How low can the lattice energy of rigid-ion LiVCl₆ be, over all crystal structures?

Ions are modelled as classical hard spheres with central point charges: Li⁺ of radius 0.75 Å, V⁵⁺ of radius 0.45 Å and Cl⁻ of radius 1.8 Å. Two ions that don't overlap have the energy Z_i Z_j/r, with r in Å, so the unit is e²/(4πε₀ Å), about 14.4 eV. The radii only define a model, which needn't reproduce a real compound. Bound E₀, the infimum of the Ewald energy per formula unit over all periodic arrangements with the composition LiVCl₆, at any density and with any cell.

Bounds are rounded outwards (lower ones down, upper ones up). Gaps come from the printed bounds.

Onsager spreads each charge over its ion's surface. By Newton's theorem no pair energy changes, and the total with the self-energies Z²/(2R) is a nonnegative field energy. So E₀ ≥ −(1/0.75 + 25/0.45 + 6/1.8)/2 ≈ −(1.3333 + 55.5556 + 3.3333)/2 ≥ −30.2. Shells of like sign may overlap, since that only lowers their repulsion. So the cations' shells can grow by δ if the anions' shrink by δ. The best δ solves 1/(0.75 + δ)² + 25/(0.45 + δ)² = 6/(1.8 − δ)², and δ = 1.07 gives E₀ ≥ −(1/1.82 + 25/1.52 + 6/0.73)/2 ≈ −(0.5495 + 16.4474 + 8.2192)/2 ≥ −12.61.

The contact distances are Li–Li 1.5, Li–V 1.2, Li–Cl 2.55, V–V 0.9, V–Cl 2.25, Cl–Cl 3.6, and the radius ratios are 0.42 and 0.25. Each structure type (or its antitype) below has its free parameters tuned within a range and is shrunk until ions touch. Only the nearest shells are listed.
type | Cl around Li | Cl around V | touching, to 0.5% | volume (Å³) | E, at most
NaSbF₆ | 6 at 2.57, 24 at 5.71 | 6 at 2.55, 24 at 5.72 | Cl–Cl | 267 | −8.40
The first is Fm-3m with a = 10.22, Li at (1/2, 1/2, 1/2), V at (0, 0, 0), Cl at (0.249, 0, 0).
The NaSbF₆ type lies 4.21 above the better smearing bound. No shells overlap in it, so all of that is field energy.

More generally, replace each pair energy by a smooth h_ij(r) that is no larger beyond contact. If the matrix of Fourier transforms ĥ_ij(k) is positive semidefinite, the sum of h over all pairs and self-pairs is a sum of squares over k, so E₀ ≥ −[h_LiLi(0) + h_VV(0) + 6h_ClCl(0)]/2. A semidefinite program takes h_ij as a Gaussian-smoothed pair energy plus a polynomial in r² times a Gaussian, and interval arithmetic verifies it. Its dual is the relaxed optimum, a set of neighbour shells (uncertified, and counted only above 0.02 neighbours) that no crystal need have. Gaps are relative to the best lattice energy found.
method | Cl touching Li | Cl touching V | h_LiLi(0), h_VV(0), h_ClCl(0) | lower bound | gap | seconds (per Gaussian width)
ionic radii | – | – | 1.333, 55.556, 0.556 | −30.2 | 260% | –
shifted radii | – | – | 0.549, 16.447, 1.370 | −12.61 | 50% | –
degree 3 | 1.33 | 6.9 | 0.391, 10.986, 1.339 | −9.71 | 16% | 1.4
degree 7 | 1.34 | 6.56 | 0.396, 11.182, 1.255 | −9.56 | 14% | 1.9
degree 15 | 1.33 | 6.53 | 0.395, 11.169, 1.252 | −9.54 | 14% | 4.9
degree 23 | 1.33 | 6.53 | 0.395, 11.168, 1.252 | −9.54 | 14% | 9.5
So −9.54 ≤ E₀ ≤ −8.40.

nearest shells | relaxed optimum | NaSbF₆ type
Li around Li | 1.13 at 7.18 | 12 at 7.23, 6 at 10.22
V around Li | 0.44 at 5.43, 2.08 at 6.88 | 6 at 5.11, 8 at 8.85
Cl around Li | 1.33 at 2.55, 5.77 at 5.70 | 6 at 2.57, 24 at 5.71
V around V | 1.94 at 5.16, 12.6 at 6.58 | 12 at 7.23, 6 at 10.22
Cl around V | 6.53 at 2.25, 31.3 at 5.43 | 6 at 2.55, 24 at 5.72
Cl around Cl | 10.8 at 3.60, 20.8 at 5.84 | 8 at 3.60–3.63, 6 at 5.09–5.13
Without the hard cores between like charges, the bound falls to −11.39, and the optimum has Cl–Cl pairs at 1.92.